Local energies for the quantum Blume–Capel model on a tetrahedron

The bonds ⟨ij⟩ are 1–2, 1–3, 1–4, 2–3, 2–4, 3–4. For spins 1, H = Σ J SᵢᶻSⱼᶻ + Σ D (Sᵢᶻ)² − Σ h Sᵢˣ. Enclose the lowest eigenvalue E₀ for
  (a) J = −2; D = 3; h = 2
  (b) J = 1; D = −1; h = 4
  (c) J = 1; D = 2; h = 1

Bounds are rounded outwards (lower ones down, upper ones up). Percentages come from the rounded numbers as printed.

(a) To avoid roots, write each coefficient as ψ times √2 for every site with Sᶻ = 0. No off-diagonal element is positive, so by Perron–Frobenius some ground state is nonnegative and has every symmetry. Up to the site permutations (1 2 3 4) and (1 2), and flipping all spins, the amplitudes (with their weights) are ψ₁ on ↑↑↑↑ (2), ψ₂ on ↑↑↑0 (16), ψ₃ on ↑↑↑↓ (8), ψ₄ on ↑↑00 (48), ψ₅ on ↑↑0↓ (48), ψ₆ on ↑↑↓↓ (6), ψ₇ on ↑000 (64), ψ₈ on ↑00↓ (48), ψ₉ on 0000 (16). The weight w counts the configurations that share an amplitude, times 2 for each site with Sᶻ = 0. H is symmetric for the squared norm Σ wψ², and ⟨H⟩ = Σ wψ(Hψ)/Σ wψ². On the amplitudes, H acts as
  (Hψ)₁ = −8ψ₂
  (Hψ)₂ = −ψ₁ + 3ψ₂ − ψ₃ − 6ψ₄
  (Hψ)₃ = −2ψ₂ + 12ψ₃ − 6ψ₅
  (Hψ)₄ = −2ψ₂ + 4ψ₄ − 2ψ₅ − 4ψ₇
  (Hψ)₅ = −ψ₃ − 2ψ₄ + 11ψ₅ − ψ₆ − 4ψ₈
  (Hψ)₆ = −8ψ₅ + 16ψ₆
  (Hψ)₇ = −3ψ₄ + 3ψ₇ − 3ψ₈ − 2ψ₉
  (Hψ)₈ = −4ψ₅ − 4ψ₇ + 8ψ₈
  (Hψ)₉ = −8ψ₇
The row sums are −8, −5, 4, −4, 3, 8, −5, 0, −8, so E₀ ≥ −8 (Gershgorin).

For any positive ψ, the lowest level is a weighted average of the entry-by-entry ratios Hψ/ψ, as the overlap of ψ with that nonnegative ground state shows. So the least ratio is a lower bound (Barta), while ⟨H⟩ is an upper bound. ψ = (3, 2, 1, 2, 1, 1, 2, 1, 3) gives Hψ = (−16, −10, 2, −6, 1, 8, −9, −4, −16), with ratios of about −5.33, −5, 2, −3, 1, 8, −4.5, −4, −5.33. The least gives E₀ ≥ −16/3 ≥ −5.3334, and ⟨H⟩ = (−96 − 320 + 16 − 576 + 48 + 48 − 1152 − 192 − 768)/(18 + 64 + 8 + 192 + 48 + 6 + 256 + 48 + 144) = −187/49 ≤ −3.8163.

ψ = (20, 11, 3, 9, 3, 2, 11, 5, 20) gives Hψ = (−88, −44, −4, −36, −10, 8, −49, −16, −88), with ratios of about −4.4, −4, −1.33, −4, −3.33, 4, −4.45, −3.2, −4.4. The least gives E₀ ≥ −49/11 ≥ −4.4546, and ⟨H⟩ = (−3520 − 7744 − 96 − 15552 − 1440 + 96 − 34496 − 3840 − 28160)/(800 + 1936 + 72 + 3888 + 432 + 24 + 7744 + 1200 + 6400) = −2961/703 ≤ −4.2119.

Hence −4.4546 ≤ E₀ ≤ −4.2119, a gap of 5.8% of the trial energy's depth below the best unsymmetrized configuration (at 0). Numerically (uncertified) E₀ ≈ −4.2362, so the lower bound has 90% of the slack.

(b) Now
  (Hψ)₁ = 2ψ₁ − 16ψ₂
  (Hψ)₂ = −2ψ₁ − 2ψ₃ − 12ψ₄
  (Hψ)₃ = −4ψ₂ − 4ψ₃ − 12ψ₅
  (Hψ)₄ = −4ψ₂ − ψ₄ − 4ψ₅ − 8ψ₇
  (Hψ)₅ = −2ψ₃ − 4ψ₄ − 4ψ₅ − 2ψ₆ − 8ψ₈
  (Hψ)₆ = −16ψ₅ − 6ψ₆
  (Hψ)₇ = −6ψ₄ − ψ₇ − 6ψ₈ − 4ψ₉
  (Hψ)₈ = −8ψ₅ − 8ψ₇ − 3ψ₈
  (Hψ)₉ = −16ψ₇
The row sums are −14, −16, −20, −17, −20, −22, −17, −19, −16, so E₀ ≥ −22.

ψ = (3, 3, 4, 3, 4, 5, 3, 4, 3) gives Hψ = (−42, −50, −76, −55, −78, −94, −57, −68, −48), with ratios of about −14, −16.67, −19, −18.33, −19.5, −18.8, −19, −17, −16. The least gives E₀ ≥ −39/2 = −19.5, and ⟨H⟩ = (−252 − 2400 − 2432 − 7920 − 14976 − 2820 − 10944 − 13056 − 2304)/(18 + 144 + 128 + 432 + 768 + 150 + 576 + 768 + 144) = −7138/391 ≤ −18.2557.

ψ = (7, 9, 15, 10, 15, 20, 10, 13, 9) gives Hψ = (−130, −164, −276, −186, −274, −360, −184, −239, −160), with ratios of about −18.57, −18.22, −18.4, −18.6, −18.27, −18, −18.4, −18.38, −17.78. The least gives E₀ ≥ −93/5 = −18.6, and ⟨H⟩ = (−1820 − 23616 − 33120 − 89280 − 197280 − 43200 − 117760 − 149136 − 23040)/(98 + 1296 + 1800 + 4800 + 10800 + 2400 + 6400 + 8112 + 1296) ≤ −18.3301.

Hence −18.6 ≤ E₀ ≤ −18.3301, a gap of 2.2% of the trial energy's depth below the best unsymmetrized configuration (at −6). Numerically E₀ ≈ −18.3321, so the lower bound has over 99% of the slack.

(c) Now
  (Hψ)₁ = 14ψ₁ − 4ψ₂
  (Hψ)₂ = −(1/2)ψ₁ + 9ψ₂ − (1/2)ψ₃ − 3ψ₄
  (Hψ)₃ = −ψ₂ + 8ψ₃ − 3ψ₅
  (Hψ)₄ = −ψ₂ + 5ψ₄ − ψ₅ − 2ψ₇
  (Hψ)₅ = −(1/2)ψ₃ − ψ₄ + 5ψ₅ − (1/2)ψ₆ − 2ψ₈
  (Hψ)₆ = −4ψ₅ + 6ψ₆
  (Hψ)₇ = −(3/2)ψ₄ + 2ψ₇ − (3/2)ψ₈ − ψ₉
  (Hψ)₈ = −2ψ₅ − 2ψ₇ + 3ψ₈
  (Hψ)₉ = −4ψ₇
The row sums are 10, 5, 4, 1, 1, 2, −2, −1, −4, so E₀ ≥ −4.

ψ = (1, 1, 1, 2, 1, 1, 3, 2, 6) gives Hψ = (10, 2, 4, 2, −2, 2, −6, −2, −12), with ratios 10, 2, 4, 1, −2, 2, −2, −1, −2. The least gives E₀ ≥ −2, and ⟨H⟩ = (20 + 32 + 32 + 192 − 96 + 12 − 1152 − 192 − 1152)/(2 + 16 + 8 + 192 + 48 + 6 + 576 + 192 + 576) = −144/101 ≤ −1.4257.

ψ = (1, 1, 2, 3, 3, 2, 8, 5, 18) gives Hψ = (10, −3/2, 6, −5, 0, 0, −14, −7, −32), with ratios of about 10, −1.5, 3, −1.67, 0, 0, −1.75, −1.4, −1.78. The least gives E₀ ≥ −16/9 ≥ −1.7778, and ⟨H⟩ = (20 − 24 + 96 − 720 − 7168 − 1680 − 9216)/(2 + 16 + 32 + 432 + 432 + 24 + 4096 + 1200 + 5184) = −9346/5709 ≤ −1.6370.

Hence −1.7778 ≤ E₀ ≤ −1.6370, a gap of 8.6% of the trial energy's depth below the best unsymmetrized configuration (at 0). Numerically E₀ ≈ −1.6827, so the lower bound has 68% of the slack.